Two-photon Rabi model with a Stark term and a Kerr term: bounds on ⟨a†a⟩

A doublet (σz = ±1, σ₊ = σ₋† = |↑⟩⟨↓|) couples to an untruncated oscillator a. In units of a's quantum,
H = a†a + 1.5σz − 0.1σz a†a + 0.25a†²a² + 0.25(a² + a†²)(σ₊ + σ₋).
Enclose ⟨a†a⟩ in the lowest of the states that H connects to |1,↓⟩ (one quantum).

Bounds, which may include a small safety margin, are rounded outwards (lower ones down, upper ones up), and pivots are rounded down. Widths come from the printed numbers.

a²σ₊ annihilates |1,↓⟩, and a†²σ₊ and a†²σ₋ alternately generate |1,↓⟩, |3,↑⟩, |5,↓⟩, |7,↑⟩, |9,↓⟩, …. In this chain d(n) = ⟨n|H|n⟩ and β(n) = ⟨n−1|H|n⟩², counting sites from 0.
|4j+1,↓⟩: d(2j) = (4j+1) − 1.5 + 0.1(4j+1) + 0.25(4j+1)(4j) = 4j² + 5.4j − 0.4, β(2j) = 0.0625(4j+1)(4j).
|4j+3,↑⟩: d(2j+1) = (4j+3) + 1.5 − 0.1(4j+3) + 0.25(4j+3)(4j+2) = 4j² + 8.6j + 5.7, β(2j+1) = 0.0625(4j+3)(4j+2).
Thus d = −0.4, 5.7, 9, 18.3, 26.4, 38.9, 51.8, 67.5, … and β = 0, 0.375, 1.25, 2.625, 4.5, 6.875, 9.75, 13.125, ….

The lowest state is a trial state for H + εa†a, whose lowest level therefore obeys E(ε) ≤ E(0) + ε⟨a†a⟩. So E(0) is needed from above, and E(±ε) from below. The state ψ = (100, −10, 1) has Σψ² = 10101 and Σdψ² = −4000 + 570 + 9 = −3421, and the links subtract 2(1000√0.375 + 10√1.25) ≥ 1247.1, so ⟨H⟩ ≤ (−3421 − 1247.1)/10101 ≤ −0.4621. Its own value of a†a, (10000 + 300 + 5)/10101 ≈ 1.02, is no bound.

For ε = 0.05, d(2j) = 4j² + 5.6j − 0.35 and d(2j+1) = 4j² + 8.8j + 5.85. For any weight q > 0, a link can lower the energy by at most qψ(n)² + (β/q)ψ(n−1)², by a completed square. So H ≥ diag R, with R(n) = d(n) − q(n) − β(n+1)/q(n+1) and q(0) = 0. The weights q(2j) = 1.25(4j+1) and q(2j+1) = 1.25(4j+3) give, for n ≥ 1,
R(2j) = 4j² + 5.6j − 0.35 − 1.25(4j+1) − 0.05(4j+2) = 4j² + 0.4j − 1.7,
R(2j+1) = 4j² + 8.8j + 5.85 − 1.25(4j+3) − 0.05(4j+4) = 4j² + 3.6j + 1.9.
Beyond site 3, R(n) ≥ R(4) = 15.1 ≥ x = −0.4113, so there the pivots of H − x, eliminated inwards by p(n) = d(n) − x − β(n+1)/p(n+1), are at least q(n). From q(4) = 11.25, rounding down:
p(3): 19.0613 − 4.5/11.25 → 18.6613
p(2): 9.6613 − 2.625/18.6613 → 9.5206
p(1): 6.2613 − 1.25/9.5206 → 6.13
p(0): 0.0613 − 0.375/6.13 → 0.0001
All are positive, so E(0.05) ≥ −0.4113.

For ε = −0.05, d(2j) = 4j² + 5.2j − 0.45 and d(2j+1) = 4j² + 8.4j + 5.55. The same q gives R(2j) = 4j² − 1.8 and R(2j+1) = 4j² + 3.2j + 1.6. Beyond site 3, R(n) ≥ R(4) = 14.2 ≥ x = −0.5134, and from q(4) = 11.25:
p(3): 18.4634 − 4.5/11.25 → 18.0634
p(2): 9.2634 − 2.625/18.0634 → 9.118
p(1): 6.0634 − 1.25/9.118 → 5.9263
p(0): 0.0634 − 0.375/5.9263 → 0.0001
So E(−0.05) ≥ −0.5134.

Hence ⟨a†a⟩ ≥ (−0.4113 + 0.4621)/0.05 = 1.016 and ⟨a†a⟩ ≤ (−0.4621 + 0.5134)/0.05 = 1.026. With more digits in the energies, and ⟨a†a⟩ ≈ 1.02 as the scale:
last site kept | ε | lower | upper | width/⟨a†a⟩
1 | ±0.1 | 0.999 | 1.042 | 0.042
1 | ±0.01 | 0.81 | 1.23 | 0.41
1 | ±0.001 | −1.01 | 3.05 | 4.0
3 | ±0.1 | 1.0203 | 1.0218 | 0.0015
3 | ±0.01 | 1.02090 | 1.02114 | 2.4e-4
3 | ±0.001 | 1.02056 | 1.02148 | 9.0e-4
5 | ±0.1 | 1.0203 | 1.0218 | 0.0015
5 | ±0.01 | 1.02094 | 1.02110 | 1.6e-4
5 | ±0.001 | 1.021012 | 1.021028 | 1.6e-5

The curvature −E″(0) ≈ 0.015 adds about 0.015|ε| to the width at small ε, while errors in the energies are divided by |ε|. From the row with last site 5 and ε = ±0.001, 1.021012 ≤ ⟨a†a⟩ ≤ 1.021028.